Testing six moments of three qubits

X, Y, Z are Pauli matrices. Does any state have these means?
  (a) ⟨Z₂⟩ = 1, ⟨Z₃⟩ = 0.4, ⟨Z₁X₂⟩ = −0.3, ⟨X₁Z₂X₃⟩ = 0, ⟨Y₁Y₂X₃⟩ = −0.1, ⟨Z₁X₂Z₃⟩ = 0.1
  (b) ⟨Z₂⟩ = −0.1, ⟨Z₃⟩ = −0.7, ⟨Z₁X₂⟩ = 0.5, ⟨X₁Z₂X₃⟩ = 0.3, ⟨Y₁Y₂X₃⟩ = 0.4, ⟨Z₁X₂Z₃⟩ = −0.9
  (c) ⟨Z₂⟩ = 0.4, ⟨Z₃⟩ = 0.1, ⟨Z₁X₂⟩ = −0.1, ⟨X₁Z₂X₃⟩ = 0.1, ⟨Y₁Y₂X₃⟩ = 0.9, ⟨Z₁X₂Z₃⟩ = 0.3
  (d) ⟨Z₂⟩ = 0.9, ⟨Z₃⟩ = −0.8, ⟨Z₁X₂⟩ = 0.2, ⟨X₁Z₂X₃⟩ = 0.4, ⟨Y₁Y₂X₃⟩ = −0.3, ⟨Z₁X₂Z₃⟩ = −0.2

(a) For A = x₁·Z₁X₂ + x₂·Z₂ + x₃·iZ₁Y₂ + x₄·X₁X₃ + x₅·Z₂Z₃ with real x, every state has ⟨A†A⟩ = xᵀMx ≥ 0. Here Mᵢⱼ is the real part of ⟨Oᵢ†Oⱼ⟩, for the operators O in A:
  M₁₁ = 1; M₁₂ = 0; M₁₃ = −⟨Z₂⟩; M₁₄ = 0; M₁₅ = 0
  M₂₂ = 1; M₂₃ = ⟨Z₁X₂⟩; M₂₄ = ⟨X₁Z₂X₃⟩; M₂₅ = ⟨Z₃⟩
  M₃₃ = 1; M₃₄ = ⟨Y₁Y₂X₃⟩; M₃₅ = ⟨Z₁X₂Z₃⟩
  M₄₄ = 1; M₄₅ = 0
  M₅₅ = 1
With the given numbers, M = [[1, 0, −1, 0, 0], [0, 1, −0.3, 0, 0.4], [−1, −0.3, 1, −0.1, 0.1], [0, 0, −0.1, 1, 0], [0, 0.4, 0.1, 0, 1]]. No principal 2 × 2 minor is negative. Completing squares,
  10xᵀMx = 10(x₁ − x₃)² + (1/10)(−x₃ + 10x₄)² + (1/10)(10x₂ − 3x₃ + 4x₅)² + (1/210)(11x₃ + 42x₅)² − (331/210)x₃².

The squared forms are independent, so a negative coefficient makes xᵀMx negative for some x, and no state has these means. For example, A = 2Z₁X₂ + Z₂ + 2iZ₁Y₂ demands 9 − 8⟨Z₂⟩ + 4⟨Z₁X₂⟩ ≥ 0, but 9 − 8 + 4·(−0.3) = −0.2.

(b) With the given numbers, M = [[1, 0, 0.1, 0, 0], [0, 1, 0.5, 0.3, −0.7], [0.1, 0.5, 1, 0.4, −0.9], [0, 0.3, 0.4, 1, 0], [0, −0.7, −0.9, 0, 1]]. Completing squares,
  10xᵀMx = (1/10)(10x₁ + x₃)² + (1/10)(3x₂ + 4x₃ + 10x₄)² + (1/10)(−7x₂ − 9x₃ + 10x₅)² + (1/20)(−25x₂ + 2x₃)² − (541/20)x₂².

No state has these means: A = Z₂ + 2iZ₁Y₂ − X₁X₃ + 2Z₂Z₃ demands 10 + 4⟨Z₁X₂⟩ − 2⟨X₁Z₂X₃⟩ + 4⟨Z₃⟩ − 4⟨Y₁Y₂X₃⟩ + 8⟨Z₁X₂Z₃⟩ ≥ 0, but 10 + 4·0.5 − 2·0.3 + 4·(−0.7) − 4·0.4 + 8·(−0.9) = −0.2.

(c) With the given numbers, M = [[1, 0, −0.4, 0, 0], [0, 1, −0.1, 0.1, 0.1], [−0.4, −0.1, 1, 0.9, 0.3], [0, 0.1, 0.9, 1, 0], [0, 0.1, 0.3, 0, 1]]. Completing squares,
  10xᵀMx = (2/5)(5x₁ − 2x₃)² + (1/10)(x₂ + 9x₃ + 10x₄)² + (1/30)(−19x₂ + 3x₃ + 30x₅)² − 20(−x₂ + x₅)² + (268/15)x₂².

No state has these means: A = Z₁X₂ + Z₂ + 3iZ₁Y₂ − 3X₁X₃ − Z₂Z₃ demands 21 − 6⟨Z₂⟩ + 6⟨Z₁X₂⟩ − 6⟨X₁Z₂X₃⟩ − 2⟨Z₃⟩ − 18⟨Y₁Y₂X₃⟩ − 6⟨Z₁X₂Z₃⟩ ≥ 0, but 21 − 6·0.4 + 6·(−0.1) − 6·0.1 − 2·0.1 − 18·0.9 − 6·0.3 = −0.8.

(d) With the given numbers, M = [[1, 0, −0.9, 0, 0], [0, 1, 0.2, 0.4, −0.8], [−0.9, 0.2, 1, −0.3, −0.2], [0, 0.4, −0.3, 1, 0], [0, −0.8, −0.2, 0, 1]]. Completing squares,
  10xᵀMx = (1/10)(10x₁ − 9x₃)² + (2/5)(−4x₂ − x₃ + 5x₅)² + (2/45)(9x₂ + x₃ + 10x₄)² + (1/450)(−31x₃ + 50x₄)² − (17/25)x₃².

No state has these means: A = 3Z₁X₂ − 2Z₂ + 3iZ₁Y₂ + 2X₁X₃ − Z₂Z₃ demands 27 − 18⟨Z₂⟩ − 12⟨Z₁X₂⟩ − 8⟨X₁Z₂X₃⟩ + 4⟨Z₃⟩ + 12⟨Y₁Y₂X₃⟩ − 6⟨Z₁X₂Z₃⟩ ≥ 0, but 27 − 18·0.9 − 12·0.2 − 8·0.4 + 4·(−0.8) + 12·(−0.3) − 6·(−0.2) = −0.4.